A band-filling lower bound for the Hubbard model on the body-centred cubic lattice at n = 2/3

Spin-½ electrons move on an infinite three-dimensional lattice. The bond vectors, in the lattice basis, are (1,0,0), (0,1,0), (0,0,1), (1,1,1). Each site has eight bonds.

  H = −Σ_bonds t T_ij + Σ_sites U d_i,

with T_ij = Σ_σ (c†_iσ c_jσ + h.c.), n_i = n_i↑ + n_i↓ and d_i = n_i↑ n_i↓. Here t = 1 and U = 3. There are n = 2/3 electrons per site, and e is the ground-state energy per site. How well does Pauli's principle for the Hubbard operators bound e?

Bounds are rounded outwards (lower ones down, upper ones up). Gaps and percentages come from the printed numbers.

All sites are equivalent, so a ground state averaged over lattice symmetries and spin rotations has ⟨n_iσ⟩ = 1/3. Split c_σ into ξ_σ = c_σ(1 − n_−σ) and η_σ = c_σ n_−σ. Their mean anticommutators are 2/3 and 1/3, with no cross term. On a site Σ_σ η†η = 2d and ξ†η = 0, so for any μ and λ, H − μN is a quadratic form in (ξ, η). Each level ε of the hopping matrix gives it the block [[ε − μ, ε − λ], [ε − λ, ε − μ + 1.5]]. Since 0 ≤ A†A ≤ {A, A†} for any sum A of these operators, the matching block of occupations lies between 0 and diag(2/3, 1/3). Its least energy f is the sum of the negative eigenvalues of that diagonal matrix times the form's block. They solve E² − τE + D = 0, with τ the product's trace and D its determinant. With both spins,
  e ≥ (2/3)μ + 2 avg f(ε),
where avg is the mean over the levels.

The band is ε = −2 cos k₁ − 2 cos k₂ − 2 cos k₃ − 2 cos(k₁ + k₂ + k₃). Let w sum the products of t over the walks of j steps from the origin to each site. By j:
    1: 1 on (−1,−1,−1), (−1,0,0), (0,−1,0), (0,0,−1), (0,0,1), (0,1,0), (1,0,0), (1,1,1). Σw² = 8.
    2: 8 on (0,0,0); 4 on 6 sites; 2 on 12 sites; 1 on 8 sites. Σw² = 216.
    3: 27 on 8 sites; 9 on 24 sites; 3 on 24 sites; 1 on 8 sites. Σw² = 8000.
    4: 216 on (0,0,0); 144 on 6 sites; 96 on 12 sites; 64 on 8 sites; 36 on 6 sites; 24 on 24 sites; 16 on 24 sites; 6 on 12 sites; 4 on 24 sites; 1 on 8 sites. Σw² = 343000.
    5: 1000 on 8 sites; 500 on 24 sites; 250 on 24 sites; 125 on 8 sites; 100 on 24 sites; 50 on 48 sites; 25 on 24 sites; 10 on 24 sites; 5 on 24 sites; 1 on 8 sites. Σw² = 16003008.
    6: 8000 on (0,0,0); 6000 on 6 sites; 4500 on 12 sites; 3375 on 8 sites; 2400 on 6 sites; 1800 on 24 sites; 1350 on 24 sites; 720 on 12 sites; 540 on 24 sites; 400 on 6 sites; 300 on 24 sites; 225 on 24 sites; 216 on 8 sites; 120 on 24 sites; 90 on 48 sites; 36 on 24 sites; 20 on 12 sites; 15 on 24 sites; 6 on 24 sites; 1 on 8 sites. Σw² = 788889024.
The moment M_j = avg ε^j is (−1)^j w at the start, and M_2j = Σw². So M_2 = 8, M_4 = 216, M_6 = 8000 and M_8 = 343000, and odd ones vanish.

A site's |t| add up to 8, so x = ε/8 lies in [−1, 1], and any polynomial p(x) ≤ f there gives a bound. It suffices that p ≤ 0, p ≤ τ and p² − τp + D ≥ 0, which exact root isolation confirms. The mean of x^j is M_j/8^j, shown rounded where it is long.
  μ = −0.6, λ = −1.2: τ = ε + 1.1, D = (1/15)ε − 0.04, p = −5.295x² + 2.679x − 0.34, and −0.4 + 2(−0.34 − 5.295 × 0.125) gives e ≥ −2.4038.
  μ = −0.5, λ = −1.2: τ = ε + 1, D = (1/45)ε − 22/225, p = 3.453x⁴ + 1.092x³ − 6.717x² + 2.428x − 0.257, and −1/3 + 2(−0.257 − 6.717 × 0.125 + 3.453 × 27/512) gives e ≥ −2.1624.
  μ = −0.6, λ = −1.2: τ = ε + 1.1, D = (1/15)ε − 0.04, p = −8.636x⁶ − 4.877x⁵ + 12.681x⁴ + 5.562x³ − 8.71x² + 1.773x − 0.1, and −0.4 + 2(−0.1 − 8.71 × 0.125 + 12.681 × 27/512 − 8.636 × 0.030518) gives e ≥ −1.9672.
For the last, with each entry rounded from its exact value:
ε | τ | D | roots | f | p
−8 | −6.900 | −0.573 | −6.982, 0.082 | −6.982 | −7.223
−6 | −4.900 | −0.440 | −4.988, 0.088 | −4.988 | −5.043
−4 | −2.900 | −0.307 | −3.002, 0.102 | −3.002 | −3.049
−2 | −0.900 | −0.173 | −1.063, 0.163 | −1.063 | −1.122
0 | 1.100 | −0.040 | −0.035, 1.135 | −0.035 | −0.100
2 | 3.100 | 0.093 | 0.030, 3.070 | 0 | −0.072
4 | 5.100 | 0.227 | 0.045, 5.055 | 0 | −0.191
6 | 7.100 | 0.360 | 0.051, 7.049 | 0 | −0.005
8 | 9.100 | 0.493 | 0.055, 9.045 | 0 | −2.307

Upper bounds come from trial states. Uncorrelated sites, filled at random so as to minimize just the on-site terms, have energy 0. A Hartree–Fock state with no appreciable local spins and about equal densities on all sites gives e ≤ −1.6322. Separate rods holding 7/12 of the bonds, in matrix-product states of bond dimension 50, give e ≤ −1.1626. A gap is the distance from a lower bound to −1.6322, relative to the energy 1.6322 gained over the uncorrelated sites.

Higher degrees use longer walks:
highest degree allowed | μ | λ | lower bound | gap | seconds
2 | −0.6 | −1.2 | −2.4038 | 47% | 0.3
4 | −0.5 | −1.2 | −2.1624 | 32% | 0.2
6 | −0.6 | −1.2 | −1.9672 | 21% | 0.3
8 | −0.53 | −1.14 | −1.9049 | 17% | 0.3
12 | −0.63 | −1.22 | −1.8322 | 12% | 0.4
16 | −0.57 | −1.13 | −1.8061 | 11% | 0.6
24 | −0.52 | −1.06 | −1.7916 | 9.8% | 0.9

Bounding the two parts of H separately gives −2.0002 for the free band (at degree 24) and 0 for the on-site term, a gap of 23%. The table's last row closes 57% of that. With λ = μ, so that no multiple of ξ†η = 0 is added to H − μ Σ c†c, degree 24 gives −1.9118 in place of −1.7916.

Anderson's bound instead spreads one cell of H − μN over equivalent terms of an operator h on the sites 000 001 011 101 111 112, numbered from 1, and takes its lowest level over all particle numbers. Sites are named by position, so 100 is the site at (1,0,0). The best weights, at μ = 0.65, round to
  h = −4(T_12 + T_15 + T_23 + T_24 + T_26 + T_35 + T_45 + T_56)/8 + 0.03(d_1 + d_3 + d_4 + d_6)/4 + 2.97(d_2 + d_5)/2 − 0.65(n_2 + n_5)/2.
With 0, 1, 2, … electrons the lowest levels are about 0.00, −1.59, −3.016, −3.017, −3.016, −3.015, −3.014, −3.007, −3.001, −2.994, −2.30, −0.41, 1.70. The proved minimum gives e ≥ −3.0168 + 0.65 × 2/3 ≥ −2.5835. A separate certificate, not shown, has less rounded coefficients, and its own minimum over all particle numbers gives −2.5812.
Below, n varies, and new upper bounds are from mean-field states.
n | separate parts | degree 24 | cluster | upper bound
1/4 | −1.2444 | −1.2170 | −1.9637 | −1.1831
1/2 | −1.8168 | −1.6985 | −2.6839 | −1.5970
2/3 | −2.0002 | −1.7916 | −2.5812 | −1.6322
3/4 | −2.0562 | −1.7917 | −2.5269 | −1.5930
1 | −2.1186 | −1.5886 | −2.3378 | −1.3920
The cluster never beats the degree-24 bound here.

Result: −1.7916 ≤ e ≤ −1.6322, a gap of 9.8%. The lower bound comes from band filling at degree 24, by a separate certificate that is not shown.